Quantum Max Cut on a tree with 5 vertices, with weights

On 5 qubits, hᵢⱼ = (1 − SWAPᵢⱼ)/2 projects on a singlet. Bound the top eigenvalue λ of Σ w hᵢⱼ over the 4 edges:
w = 3 on 1–2, 2–3
w = 2 on 2–5
w = 1 on 4–5

Bounds are rounded outwards (lower ones down, upper ones up). Percentages come from the printed bounds, and the share of λ that the matching achieves is rounded down.

Any state's score bounds λ from below. A maximum cut, {1,3,5} | {2,4}, takes every edge, and scores 9/2 as a product state. Singlets on the matching 2–3, 4–5 leave 1/4 on the other edges, and score 4 + 5/4 = 5.25.

From above, a star of d edges has Σh ≤ (d+1)/2, so the positive parts of 2⟨h⟩ − 1 form a fractional matching. Its dual, yᵢ + yⱼ ≥ w with y = 3 on {2} and 1 on {4} (0 elsewhere), gives λ ≤ (9 + 4)/2 = 6.5.

Squares of Hermitian operators are nonnegative, and expand by h² = h and {hᵢⱼ, hᵢₖ} = (hᵢⱼ + hᵢₖ − hⱼₖ)/2.
  (5 − 3(h₁₂ + h₂₃) − h₂₅)² = 25 − 15(h₁₂ + h₂₃) − 6h₂₅ − 4.5h₁₃ − 1.5(h₁₅ + h₃₅), weight 5
  (7 − 4(h₁₂ + h₂₃) − 2h₂₅)² = 49 − 28(h₁₂ + h₂₃) − 16h₂₅ − 8h₁₃ − 4(h₁₅ + h₃₅), weight 3
  (8 − 3h₂₅ − 7h₄₅)² = 64 − 28.5h₂₅ − 52.5h₄₅ − 10.5h₂₄, weight 1
The weighted sum is ≥ 0, with constant 5×25 + 3×49 + 64 = 336. Dropping non-edges, each coefficient of −h should reach 53w:
  1–2, 2–3: 5×15 + 3×28 = 159
  2–5: 5×6 + 3×16 + 28.5 = 106.5
  4–5: 52.5, short by 0.5
Since h ≤ 1, λ ≤ (336 + 0.5)/53 < 6.3491.

Diagonalization certifies 6.22544 ≤ λ ≤ 6.22545. Measured from the lower end, the stars are 4.4% off and these squares 2.0%. At level k of a hierarchy, a semidefinite program finds the best sum of squares of degree-k polynomials in Paulis or swaps:
  Pauli level 1 (7 moments): λ ≤ 9.0001, 45% off
  swap level 1 (16 moments): λ ≤ 6.2295, 0.065% off
  Pauli level 2 (16 moments): λ ≤ 6.22545, <0.001% off
  swap level 2 (16 moments): λ ≤ 6.22545, <0.001% off

Uncertified ⟨h⟩ at swap level 1 (in brackets, the top eigenstate), for one edge of each symmetry class: 0.72 (0.73) on 1–2, 0.48 (0.48) on 2–5, 0.91 (0.91) on 4–5.

Total spin 5/2 scores 0. For each lower total spin S, the top eigenvalue, and its bound from swap level 1 with ⟨hS²⟩ = S(S+1)⟨h⟩ imposed:
  S = 3/2, irrep [4,1], dimension 5 − 1 = 4: x/2 ≈ 5.410, where x³ − 15x² + 48x − 30 = 0; bound 5.411
  S = 1/2, irrep [3,2], dimension 10 − 5 = 5: x/2 ≈ 6.225, where x³ − 24x² + 165x − 264 = 0; bound 6.226
Only S = 1/2 has a bound reaching λ.

By the printed squares alone, the matching achieves 5.25/6.3491 ≥ 82.6% of λ.